Intermediate Hamiltonians for the Gaussian-screened Coulomb potential

In the continuum in three dimensions, H = −½∇² + V(r) in atomic units, with V(r) = −e^(−0.1r²)/r. Bound the lowest level E with ℓ = 0, by splitting off a solvable Coulomb Hamiltonian H₀ and projecting the rest on N functions. Errors, in brackets, are relative to the binding energy.

Bounds are rounded outwards (lower ones down, upper ones up), and the Sturmians' κ and Z in the safe direction. Errors come from the printed numbers.

Write H = H₀ + W with W > 0. By Cauchy–Schwarz, W ≥ Σ|i⟩(B⁻¹)ᵢⱼ⟨j| for any N functions, where Bᵢⱼ = ⟨i|1/W|j⟩. Bazley takes H₀'s lowest eigenstates, so the levels are bounded below by those of an N×N matrix, but capped at the first level of H₀ that is left out. Ritz's upper bound uses ⟨i|W|j⟩ in place of B⁻¹. Integrals and eigenvalues are enclosed in interval arithmetic, and errors are measured from the middle of a validated node count's interval. The tables give that matrix's lowest eigenvalue, the cap, and the resulting bounds.

For ℓ = 0, −0.38145912 < E < −0.38145911. The base potential −1.05/r leaves W = 1.05/r − e^(−0.1r²)/r. H₀'s levels begin −0.55125, −441/3200 and −49/800, and its first two reduced radial functions are r e^(−21r/20) and (1 − 21r/40)r e^(−21r/40). In the first, ⟨1/W⟩ ≈ 6.03839, whose inverse 0.165607 replaces ⟨W⟩ ≈ 0.170393. For N = 2, with normalized functions, B ≈ [[6.03839, 0.296145], [0.296145, 6.15301]] and B⁻¹ ≈ [[0.165999, −0.00798954], [−0.00798954, 0.162907]].
N | matrix's lowest | cap | lower | Ritz
1 | −0.38564 | −441/3200 | −0.3857 (1.1%) | −0.38085 (0.16%)
2 | −0.38541 | −49/800 | −0.3855 (1.1%) | −0.38103 (0.11%)
3 | −0.38533 | −441/12800 | −0.3854 (1.0%) | −0.38108 (0.099%)
4 | −0.38530 | −0.02205 | −0.3853 (1.0%) | −0.38110 (0.094%)
6 | −0.38527 | −9/800 | −0.3853 (1.0%) | −0.38111 (0.092%)

Bound Coulomb states are not complete, but the Sturmians Sₙ, which are r e^(−κr) times Laguerre polynomials orthonormal in the weight 1/r, are. With a base −Z/r, they make H₀ + ½κ² diagonal, with entries κ(n + 1) − Z for n = 0, 1, …. Projecting W on Sₙ/r then proves E ≥ −½κ² if that diagonal plus B⁻¹ is positive, and no omitted entry is negative. Any Z ≥ 1 keeps W positive, and Z is taken about as large as the omitted entries allow. The Ritz column uses its own κ, at which −½κ² is its result. For N = 1, κ = 0.87418 and Z = 1.74 give the entries −0.86582 and 0.00836, and B⁻¹ ≈ 0.8658247 lifts the first to 4.7×10⁻⁶. For N = 2, κ = 0.87356 and Z = 2.6 give the entries −1.72644, −0.85288 and 0.02068. Then B ≈ [[0.575715174, 0.0482102059], [0.0482102059, 0.510357434]], and the sum [[0.02437963, −0.1653887], [−0.1653887, 1.122154]] has determinant 4.3×10⁻⁶.
N | κ | Z | lower | Sturmian Ritz | time
1 | 0.87418 | 1.74 | −0.38210 (0.17%) | −0.351 (8.0%) | 0.1 s
2 | 0.87356 | 2.6 | −0.381554 (0.025%) | −0.38099 (0.12%) | 0.3 s
3 | 0.873479 | 3.4 | −0.381483 (0.0063%) | −0.38132 (0.036%) | 0.5 s
4 | 0.8734551 | 4.3 | −0.3814620 (0.00076%) | −0.381405 (0.014%) | 0.7 s
From below, one Sturmian beats the best result with six bound states.